Ground-state bootstrap of a soft mode with three components

On the whole of ℝ³, with ħ = 1, H = ½(p_x² + p_y² + p_z²) + V and
  V = −2(x² + y² + z²) + (x² + y² + z²)² + 0.5(x²y² + x²z² + y²z²) − 2x² − 0.25xy.
Bound the ground energy E₀ on both sides.

Bounds, including derived ones, are rounded outwards (lower ones down, upper ones up). Widths, growth factors and percentages come from the printed numbers, and keep two significant digits.

Expanded, V = x⁴ + 2.5x²y² + 2.5x²z² + y⁴ + 2.5y²z² + z⁴ − 4x² − 0.25xy − 2y² − 2z². The ground state is invariant under z → −z and (x, y) → (−x, −y). The partial derivatives of V are
  V_x = 4x³ + 5xy² + 5xz² − 8x − 0.25y
  V_y = 5x²y + 4y³ + 5yz² − 0.25x − 4y
  V_z = 5x²z + 5y²z + 4z³ − 4z
Stationarity, ⟨[H, O]⟩ = 0, gives
  O = xp_x: ⟨p_x²⟩ = 4⟨x⁴⟩ + 5⟨x²y²⟩ + 5⟨x²z²⟩ − 8⟨x²⟩ − 0.25⟨xy⟩
  O = yp_y: ⟨p_y²⟩ = 5⟨x²y²⟩ + 4⟨y⁴⟩ + 5⟨y²z²⟩ − 0.25⟨xy⟩ − 4⟨y²⟩
  O = zp_z: ⟨p_z²⟩ = 5⟨x²z²⟩ + 5⟨y²z²⟩ + 4⟨z⁴⟩ − 4⟨z²⟩
  O = xp_y − yp_x: ⟨x³y⟩ − ⟨xy³⟩ − 0.25⟨x²⟩ + 4⟨xy⟩ + 0.25⟨y²⟩ = 0
So E₀ = ⟨ε⟩, with ε = 3x⁴ + 7.5x²y² + 7.5x²z² + 3y⁴ + 7.5y²z² + 3z⁴ − 8x² − 0.5xy − 4y² − 4z².

Every state has ⟨O†O⟩ ≥ 0, and the ground state also has ⟨O†[H, O]⟩ ≥ 0, as O cannot lower its energy. For O = ∂_x + W, with a polynomial W, these are ⟨P⟩ ≥ 0 and ⟨N⟩ ≥ 0, where
  P = xV_x + W² − W_x, N = ½V_xx − 2WV_x + 0.5|∇W|², and likewise in the other variables.

From below:
  O = ∂_x + 0.3x − 0.1y: P₁ = 4x⁴ + 5x²y² + 5x²z² − 7.91x² − 0.31xy + 0.01y² − 0.3
  O = ∂_y − 0.1x + 2y: P₂ = 5x²y² + 4y⁴ + 5y²z² + 0.01x² − 0.65xy − 2
  O = ∂_z + 2z: P₃ = 5x²z² + 5y²z² + 4z⁴ − 2
  ε − 0.5P₁ − 0.5P₂ − 0.5P₃ = x⁴ + 2.5x²y² + 2.5x²z² + y⁴ + 2.5y²z² + z⁴ − 4.05x² − 0.02xy − 4.005y² − 4z² + 2.15
This equals −2 + Σ vᵀGv, where the positive pivots of G's Gaussian elimination show that it is a sum of squares:
  v = (z², y², xy, x², 1), G = [1, 0.975, 0.01, 0.985, −2; 0.975, 1, 0, 0.99, −2.0025; 0.01, 0, 0.52, 0, −0.01; 0.985, 0.99, 0, 1, −2.025; −2, −2.0025, −0.01, −2.025, 4.15], pivots ≈ 1.0, 0.049, 0.52, 0.012, 0.048
  v = (yz, xz), G = [0.55, −0.01; −0.01, 0.53], pivots ≈ 0.55, 0.53
Hence E₀ ≥ −2.

From above:
  O = ∂_x + 1.3x − 0.1y: N₄ = −10.4x⁴ + 0.8x³y − 13x²y² − 13x²z² + xy³ + xyz² + 26.8x² − 0.95xy + 2.45y² + 2.5z² − 3.15
  O = ∂_y − 0.1x + 3y: N₅ = x³y − 30x²y² + 0.8xy³ + xyz² − 24y⁴ − 30y²z² + 2.45x² + 0.7xy + 30y² + 2.5z² + 2.505
  O = ∂_z + 3z: N₆ = −30x²z² − 30y²z² − 24z⁴ + 2.5x² + 2.5y² + 30z² + 2.5
  −ε − 0.32N₄ − 0.14N₅ − 0.14N₆ = 0.328x⁴ − 0.396x³y + 0.86x²y² + 0.86x²z² − 0.432xy³ − 0.46xyz² + 0.36y⁴ + 0.9y²z² + 0.36z⁴ − 1.269x² + 0.706xy − 1.334y² − 1.35z² + 0.3073
This equals −1 + Σ vᵀGv:
  v = (z², y², xy, x², 1), G = [0.36, 0.35, −0.184, 0.33, −0.675; 0.35, 0.36, −0.216, 0.34, −0.667; −0.184, −0.216, 0.18, −0.198, 0.353; 0.33, 0.34, −0.198, 0.328, −0.6345; −0.675, −0.667, 0.353, −0.6345, 1.3073], pivots ≈ 0.36, 0.020, 0.016, 0.0041, 0.027
  v = (yz, xz), G = [0.2, −0.046; −0.046, 0.2], pivots ≈ 0.20, 0.19
Hence E₀ ≤ 1.

Give weight 1 to x, y and z and weight 2 to each momentum. Both conditions, for all O up to a total weight, and stationarity, for products of two such O, form a semidefinite program in the moments. Its least and greatest ⟨H⟩ bound E₀, and its duals are checked exactly. The width between the bounds is relative to the zero-point energy, E₀ − min V ≈ 3.75.

constraints | free moments | lower | upper | width | seconds
⟨V⟩ with position moments only | 13 | −4.0105 | none | — | 0.03
weight 2, without ⟨O†[H, O]⟩ ≥ 0 | 12 | −1.93 | none | — | 0.04
weight 2 (13 operators) | 12 | −1.93 | 0.88 | 0.75 | 0.06
weight 3 (32 operators) | 32 | −0.356 | 0.32 | 0.18 | 0.2
weight 4 (71 operators) | 65 | −0.2675 | −0.13 | 0.037 | 0.9
weight 5 (140 operators) | 129 | −0.265310 | −0.2638 | 4.0×10⁻⁴ | 8
weight 6 (259 operators) | 225 | −0.2652643 | −0.26525966 | 1.2×10⁻⁶ | 110

Trial states give E₀ ≤ −0.14 (Hartree product) and E₀ ≤ −0.2652571 (24 oscillator states a variable). The bootstrap's upper bound passes the first at weight 5.

With constraints left out at weight 4, each bound's distance from the opposite end of the best interval, [−0.2652643, −0.26525966], grows by the factor in brackets:

restriction | lower | upper
no O above weight 2 mixes three variables | −0.2676 (×1.0) | −0.13 (×1.0)
⟨O†O⟩ only without momenta | −1.04 (×350) | 0.03 (×2.2)
⟨O†[H, O]⟩ ≥ 0 only to weight 3, stationarity kept | −0.356 (×41) | 0.32 (×4.3)
no O of weight 4 acts on x | −0.343 (×35) | 0.21 (×3.5)
no O of weight 4 acts on y | −0.282 (×7.5) | 0.05 (×2.3)

The same constraints bound other means. The further columns are uncertified.

mean of | certified at weight 4 | a loose optimum at weight 2, without ⟨O†[H, O]⟩ ≥ 0 | Hartree product state
x² | [0.84, 1.07] | 1.53 | 0.89
y² | [0.244, 0.272] | 0.25 | 0.24
z² | [0.242, 0.271] | 0.25 | 0.24
xy | [0.029, 0.044] | 0.059 | 0 within 10⁻⁴
y²z² | [0.055, 0.069] | 0 within 10⁻⁴ | 0.058
x²z² | [0.180, 0.220] | 0 within 10⁻⁴ | 0.21
x⁴ | [1.41, 1.87] | 3.11 | 1.42
p_x² | [0.65, 1.13] | 0.16 | 0.72

The covariance of x and y is in [0.029, 0.044], so they are correlated. The variance of y is at least 0.244, so the dipole sum rule makes its polarizability at least 4 × 0.244² ≥ 0.238. A Gaussian with variances 0.19, 0.22 and 0.22, centred at (−0.94, −0.05, 0), gives E₀ ≤ 0.104, above the best upper bound by 9.8% of the zero-point energy.